Stretching zero-point energy of formaldoxime

Consider the 5 bonds of formaldoxime (SMILES C=NO), with the dihedral C–N–O–H near 180°, leaving out all other motion: 1 is C–N (1.272 Å, a = 2.07 Å⁻¹); 2 is N–O (1.381 Å, a = 2.22 Å⁻¹); 3 is C–H (1.093 Å, a = 1.91 Å⁻¹); 4 is C–H (1.100 Å, a = 1.93 Å⁻¹); 5 is O–H (0.967 Å, a = 2.35 Å⁻¹). With Δrᵢ a bond's extension and aᵢ its Morse parameter, let xᵢ = aᵢΔrᵢ ∈ ℝ, pᵢ = −i∂/∂xᵢ and yᵢ = 1 − exp(−xᵢ). Wilson's kinetic matrix and B3LYP/def2-SVP force constants, rounded and without couplings under 0.4%, give symmetric matrices g and f. In cm⁻¹, H = p·gp + y·fy, with

p·gp = 11.2p₁² + 11.1p₂² + 66.1p₃² + 67.5p₄² + 98.2p₅² − 4.2p₁p₂ − 5p₁p₃ − 6.1p₁p₄ − 2.5p₂p₅ − 5.2p₃p₄,
y·fy = 66800y₁² + 27400y₂² + 38900y₃² + 36400y₄² + 37300y₅² + 8400y₁y₂ + 2300y₁y₃ + 2400y₁y₄ − 630y₂y₃.

Bound its lowest eigenvalue E. All claims are about this model, not about experiment.

Bounds, including any figure marked "at least", are rounded outwards (lower ones down, upper ones up); within lower bounds, ε and d·η/2 are rounded up, and the bonds' energies down. The percentages below come from the printed numbers.

Uncoupled, each bond would be a Morse oscillator with energy √(gᵢᵢfᵢᵢ) − gᵢᵢ/4, in all 862.162 + 548.714 + 1586.999 + 1550.607 + 1889.310 = 6437.792. Since |2gᵢⱼpᵢpⱼ| ≤ ε(gᵢᵢpᵢ² + gⱼⱼpⱼ²) for ε = |gᵢⱼ|/√(gᵢᵢgⱼⱼ), and likewise for f, paying for the cross terms leaves the shares (0.608, 0.773, 0.869, 0.85, 0.962) of the gᵢᵢ and (0.853, 0.891, 0.967, 0.975, 1) of the fᵢᵢ. So E ≥ 621.2 + 455.53 + 1455.57 + 1412.62 + 1853.52 = 5798.44, and with one quantum in bond 2 the next level is at least 6696.65.

Completing a square with any vector field F(x) gives p·gp ≥ div F − F·g⁻¹F. Take F = N(y − η) for a matrix N with diagonal d, so that div F = Σdᵢ(1 − yᵢ), and put η = f⁻¹d/2. What remains is a quadratic form, and

E ≥ tr N − d·η/2 whenever f − Nᵀg⁻¹N ⪰ 0.

For N = diag(727.2, 480.8, 1515.4, 1472.1, 1892) that matrix has the pivots 16700, 5500, 2970, 665, 0.408, and E ≥ 6087.5 − 57.04. The choice N = √(gf) makes the matrix vanish. Its trace is half the sum of the harmonic frequencies 1081.2, 1701.1, 3102.5, 3241.9, 3828.0, which before their rounding is at least 6477.277. It has d = (853.69, 542.66, 1601.85, 1565.29, 1913.79) and η = (0.00506, 0.00936, 0.0205, 0.0213, 0.0257), whose unrounded values give d·η/2 ≤ 62.379.

From above, take the product of exp(−bᵢ(1 − mᵢ)xᵢ + bᵢyᵢ), with b = (77.23, 49.68, 24.26, 23.22, 19.49) and means ⟨y⟩ = m = (0.00514, 0.00951, 0.0205, 0.0214, 0.0257). Its energy is 3187.99 (kinetic) + 3188.03 (variances) + 62.69 (m·fm). Ritz's method multiplies it by polynomials in y. Each distance below is to the best opposite bound, 6414.975 or 6414.987, relative to the anharmonic correction 62.379.

method | bound | distance | time
N diagonal | ≥ 6030.46 | 616% | 20 ms
N on bonds that meet (15 entries) | ≥ 6402.6 | 20% | 40 ms
N full (25 entries) | ≥ 6414.898 | 0.14% | 9 ms
degree 0 (1 function) | ≤ 6438.8 | 38% | 30 ms
degree 2 (21 functions) | ≤ 6415.52 | 0.87% | 30 ms
degree 4 (126 functions) | ≤ 6414.999 | 0.038% | 40 ms
degree 6 (462 functions) | ≤ 6414.987 | 0.019% | 60 ms

Temple's inequality, with the variance 3.004 at degree 6 and the next level's bound 6696.65, gives E ≥ 6414.975. That beats the full N. So 6414.975 ≤ E ≤ 6414.987 for formaldoxime, and the uncoupled value is too high by at least 22.

Forcing some entries of N to zero, and maximizing its trace again, shows what the 5 kinds of pair with the largest |NᵢⱼNⱼᵢ| are worth; the loss is the fall in the lower bound. Couplings are relative to the geometric mean of the diagonal, and the correlation of the y's is the Ritz state's.

pairs | bonds | in g | in f | correlation | loss
(1,4) | C–N, C–H | −0.111 | 0.024 | −0.065 | 94
(1,3) | C–N, C–H | −0.092 | 0.023 | −0.056 | 74
(3,4) | C–H, C–H | −0.039 | 0 | −0.019 | 62
(1,2) | C–N, N–O | −0.188 | 0.098 | −0.140 | 62
(2,5) | N–O, O–H | −0.038 | 0 | −0.016 | 30

For other masses, recalculate the full N, and the Ritz value at degree 6 with b and m adapted to the new g. A deuteron on bond 3 makes g₃₃ = 35.61 and 5993.613 ≤ E ≤ 5993.709. A deuteron on bond 4 makes g₄₄ = 36.37 and 6002.640 ≤ E ≤ 6002.738. A deuteron on bond 5 makes g₅₅ = 52.05 and 5905.709 ≤ E ≤ 5905.799. In this model deuterium therefore prefers bond 5 (O–H), by at least 87 cm⁻¹.

Gaps and ratios use the printed bounds unless stated. Intermediate decimals and uncertified values are each rounded from full precision. The final lower bound is from Temple's inequality.